Ground-state phase diagram of the 4-state Potts model on the simple cubic lattice

The infinite simple cubic lattice consists of the integer points (x, y, z), with metric R² = x² + y² + z². Each site has one of 4 colours s, and H = Σ J δ(sᵢ, sⱼ), counting each pair once, with couplings labelled by symmetry class.

class | R² | example | pairs per site
1 | 1 | (0,0,0) to (1,0,0) | 3
2 | 2 | (0,0,0) to (1,1,0) | 6
3 | 3 | (0,0,0) to (1,1,1) | 4

Bound the ground-state energy per site, E₀, for all real J₁, J₂ and J₃.

With spatial averages P = ⟨δ(sᵢ, sⱼ)⟩, the energy per site is E = 3J₁P₁ + 6J₂P₂ + 4J₃P₃. An inequality that holds in every state of a small cluster can be averaged over all the cluster's symmetry images. That makes it a linear constraint on these moments in any configuration, periodic or not. Below, a, b, c, … are the values on a cluster's sites, in order, and brackets give the classes of their pairs.

On the right triangle a (0,0,0), b (1,1,0), c (0,0,1) [ac in class 1; ab in 2; bc in 3], weights −1, 1, 1 give ⟨Σ N²⟩ = 3 − 2P₁ − 2P₂ + 2P₃ ≥ 1, or L₁ = 1 − P₁ − P₂ + P₃ ≥ 0. Here N is the total weight of the sites of one colour, and 4 integers with a given sum have the least Σ N² when as equal as possible.
On the sites of L₁, weights 1, −1, 1 give ⟨Σ N²⟩ = 3 + 2P₁ − 2P₂ − 2P₃ ≥ 1, or L₂ = 1 + P₁ − P₂ − P₃ ≥ 0.
On the 7-site cluster a (0,0,0), b (1,0,0), c (0,1,0), d (1,1,0), e (0,0,1), f (1,0,1), g (0,1,1) [ab, ac, ae, bd, bf, cd, cg, ef, eg in 1; ad, af, ag, bc, be, ce, df, dg, fg in 2; bg, cf, de in 3], unit weights give ⟨Σ N²⟩ = 7 + 18P₁ + 18P₂ + 6P₃ ≥ 4+4+4+1, or L₃ = −1 + 3P₁ + 3P₂ + P₃ ≥ 0.
On the sites of L₃, weights 1, −1, −1, 1, −1, 1, 1 give ⟨Σ N²⟩ = 7 − 18P₁ + 18P₂ − 6P₃ ≥ 1, or L₄ = 1 − 3P₁ + 3P₂ − P₃ ≥ 0.

These, with the obvious P₁ ≥ 0 and P₃ ≥ 0, enclose a polytope with 6 vertices. As E is linear, its least value at a vertex bounds E₀ from below.

vertex | k with Lₖ = 0 | P₁ | P₂ | P₃ | E
I | 1, 2, 4 | 1 | 1 | 1 | 3J₁ + 6J₂ + 4J₃
II | 1, 4 | 2/3 | 1/3 | 0 | 2J₁ + 2J₂
III | 1, 2 | 0 | 1 | 0 | 6J₂
IV | 3, 4 | 1/3 | 0 | 0 | J₁
V | 3 | 0 | 1/3 | 0 | 2J₂
VI | 2, 3, 4 | 0 | 0 | 1 | 4J₃

Periodic structures realize these:
I: colour 1 everywhere.
II: colour 1 where z ≡ 0 mod 2; otherwise colour 2 (2-site cell).
III: colour 1 where x + y + z ≡ 0 mod 2; otherwise colour 2 (2-site cell).
IV: colour 1 at (0,0,0); colour 2 at (0,1,0); colour 3 at (0,1,1); otherwise colour 4, with periods (1,0,0), (0,2,0), (0,0,2) (4-site cell).
V: colour 1 where 2x + 2y + z ≡ 0 mod 4; colour 2 for 3; colour 3 for 1; otherwise colour 4 (4-site cell).
VI: colour 1 at (0,0,0); colour 2 at (0,1,0); colour 3 at (1,0,0); otherwise colour 4, with periods (1,1,1), (1,−1,1), (−1,1,1) (4-site cell).

As all 6 are realized, the bound is always exact. A realized vertex is a ground state wherever no adjacent vertex (in brackets) is lower:
I: J₁ + 4J₂ + 4J₃ ≤ 0 (II), 3J₁ + 4J₃ ≤ 0 (III), J₁ + 2J₂ ≤ 0 (VI).
II: J₁ + 4J₂ + 4J₃ ≥ 0 (I), 2J₂ ≥ J₁ (III), J₁ + 2J₂ ≤ 0 (IV).
III: 3J₁ + 4J₃ ≥ 0 (I), J₁ ≥ 2J₂ (II), J₂ ≤ 0 (V), 2J₃ ≥ 3J₂ (VI).
IV: J₁ + 2J₂ ≥ 0 (II), 2J₂ ≥ J₁ (V), 4J₃ ≥ J₁ (VI).
V: J₂ ≥ 0 (III), J₁ ≥ 2J₂ (IV), 2J₃ ≥ J₂ (VI).
VI: J₁ + 2J₂ ≥ 0 (I), 3J₂ ≥ 2J₃ (III), J₁ ≥ 4J₃ (IV), J₂ ≥ 2J₃ (V).

The last table starts from the box in which each moment has its own range, and admits the Lₖ by cluster size. It counts the region's vertices and those that a structure realizes. The searches whose results were kept took 0.01 s, with candidate clusters and inequalities already listed.

inequalities | vertices | realized | relative volume
none | 8 | 3 | 3.00
up to 3 sites | 6 | 3 | 2.00
up to 7 sites | 6 | 6 | 1.00